Which solvable potential comes closest to a Coulomb potential with an exponential core?

In the continuum in three dimensions, H = −½∇² + V(r) in atomic units, with V(r) = −1/r + 2e^(−0.5r). With n radial nodes, bound the levels (n = 0, ℓ = 0), (n = 0, ℓ = 2), (n = 1, ℓ = 1) and (n = 2, ℓ = 0) by pointwise comparison with solvable potentials. Errors, in brackets, are relative to the binding energy.

Bounds are rounded outwards (lower ones down, upper ones up). Errors and the gap come from the printed numbers.

Let U be V plus the centrifugal term. If U − W ≥ c everywhere, min–max puts each level above c plus W's level, and U − W ≤ c puts it below. Each c is proved in interval arithmetic, for rounded parameters. Only some of the forms tried are listed. On each side the last is the best, leaving aside any that barely improves on a simpler one. Errors are measured from the middle of the node count's interval.

For n = 0, ℓ = 0, U = −1/r + 2e^(−0.5r), and a validated node count gives −0.06373 < E < −0.06372.
- The Kratzer form, W = ½[s(s − 1)/r² − b/r], has the level ½[−b²/(2n + 2s)²]. With s = 0.58 and b = 0.111: W = −0.1218/r² − 0.0555/r and U − W ≥ −0.08124, tightest at r ≈ 0.28 and 8.9. Adding ½[−(0.111/1.16)²] ≈ −0.00458 gives E ≥ −0.0859 (35%).
- Kratzer, with s = 4.8 and b = 4.27: W = 9.12/r² − 2.135/r and U − W ≤ 0.03643, tightest at r ≈ 6.9 and 14. Adding ½[−(4.27/9.6)²] ≈ −0.09892 gives E ≤ −0.0624 (2.1%).
The gap is 37%. This is how far the two best curves lie from U:
r | 5.3 | 8 | 11 | 16 | 21
probability inside r | 2% | 15% | 46% | 87% | 98%
Kratzer, below | 0.0487 | 0.0017 | 0.0046 | 0.0234 | 0.0366
Kratzer, above | 0.0056 | 0.0004 | 0.0004 | 0.0004 | 0.0030

For n = 0, ℓ = 2, U = −1/r + 2e^(−0.5r) + 3/r², and a validated node count gives −0.041555 < E < −0.041554.
- Kratzer, with s = 2.99 and b = 1.41: W = 2.97505/r² − 0.705/r and U − W ≥ −0.01959, tightest at r ≈ 13. Adding ½[−(1.41/5.98)²] ≈ −0.02780 gives E ≥ −0.0474 (14%).
- The Morse form, W = ½[α²b²(e^(−2α(r − s)) − 2e^(−α(r − s)))], has the level ½[−α²(b − n − ½)²] if b > n + ½, on the whole line, which only lowers it. With α = 0.18, s = 11.3 and b = 1.26: W = 0.02571912[e^(−0.36(r − 11.3)) − 2e^(−0.18(r − 11.3))] and U − W ≥ −0.032955, tightest at r ≈ 8.7 and 18. Adding ½[−(0.18·0.76)²] ≈ −0.009357 gives E ≥ −0.04232 (1.8%).
- Kratzer, with s = 5.32 and b = 3.99: W = 11.4912/r² − 1.995/r and U − W ≤ 0.029713, tightest at r ≈ 6.3 and 15. Adding ½[−(3.99/10.64)²] ≈ −0.0703125 gives E ≤ −0.04059 (2.3%).
- The Eckart form, W = ½[s(s − 1)α²/sinh²(αr) − bα coth(αr)], has the level ½[−b²/(2n + 2s)² − α²(n + s)²] if b > 2α(n + s)². With α = 0.019, s = 5.4 and b = 4.21: W = 0.00428868/sinh²(0.019r) − 0.039995 coth(0.019r) and U − W ≤ 0.040501, tightest at r ≈ 6.5 and 15. Adding ½[−(4.21/10.8)² − 0.1026²] ≈ −0.081241 gives E ≤ −0.04074 (2.0%).

For n = 1, ℓ = 1, U = −1/r + 2e^(−0.5r) + 1/r², and a validated node count gives −0.03106 < E < −0.03105.
- Kratzer, with s = 1.99 and b = 1.41: W = 0.98505/r² − 0.705/r and U − W ≥ −0.01965, tightest at r ≈ 13. Adding ½[−(1.41/5.98)²] ≈ −0.02780 gives E ≥ −0.0475 (53%).
- Morse, with α = 0.15, s = 10 and b = 2.13: W = 0.051040125[e^(−0.3(r − 10)) − 2e^(−0.15(r − 10))] and U − W ≥ −0.02821, tightest at r ≈ 7.6 and 25. Adding ½[−(0.15·0.63)²] ≈ −0.00447 gives E ≥ −0.0327 (5.3%).
- The pseudoharmonic form, W = ½[s(s − 1)/r² + b²r²], has the level ½[b(4n + 2s + 1)]. With s = 2.82 and b = 0.00779: W = 2.5662/r² + 0.00003034205r² and U − W ≤ −0.06126, tightest at r ≈ 3.1 and 26. Adding ½[0.00779·10.64] ≈ 0.04144 gives E ≤ −0.0198 (36%).
- Kratzer, with s = 4.5 and b = 3.24: W = 7.875/r² − 1.62/r and U − W ≤ 0.01402, tightest at r ≈ 22. Adding ½[−(3.24/11)²] ≈ −0.04338 gives E ≤ −0.0293 (5.7%).

For n = 2, ℓ = 0, U = −1/r + 2e^(−0.5r), and a validated node count gives −0.02228 < E < −0.02227.
- The Pöschl–Teller form, W = ½[α²s(s − 1)/sinh²(αr) − α²b(b + 1) sech²(αr)], has the level ½[−α²(b − s − 2n)²] if b > s + 2n. With α = 0.11, s = 0.51 and b = 5.32: W = −0.001511895/sinh²(0.11r) − 0.20341552 sech²(0.11r) and U − W ≥ −0.04033, tightest at r ≈ 0.27 and 19. Adding ½[−(0.11·0.81)²] ≈ −0.00397 gives E ≥ −0.0443 (99%).
- Pseudoharmonic, with s = 2.22 and b = 0.00365: W = 1.3542/r² + 0.00000666125r² and U − W ≤ −0.0363, tightest at r ≈ 2.8 and 43. Adding ½[0.00365·13.44] ≈ 0.02453 gives E ≤ −0.0117 (47%).
- Pöschl–Teller, with α = 0.026, s = 2.34 and b = 12.9: W = 0.0010598328/sinh²(0.026r) − 0.06060678 sech²(0.026r) and U − W ≤ 0.00004, tightest at r ≈ 3.1, 31 and ∞. Adding ½[−(0.026·6.56)²] ≈ −0.01455 gives E ≤ −0.0145 (35%).
- Kratzer, with s = 3.97 and b = 2.77: W = 5.89545/r² − 1.385/r and U − W ≤ 0.00629, tightest at r ≈ 31. Adding ½[−(2.77/11.94)²] ≈ −0.02691 gives E ≤ −0.0206 (7.5%).

By these comparisons, the step from (n = 0, ℓ = 2) up to (n = 1, ℓ = 1) is between 0.0080 and 0.0131, which proves their order.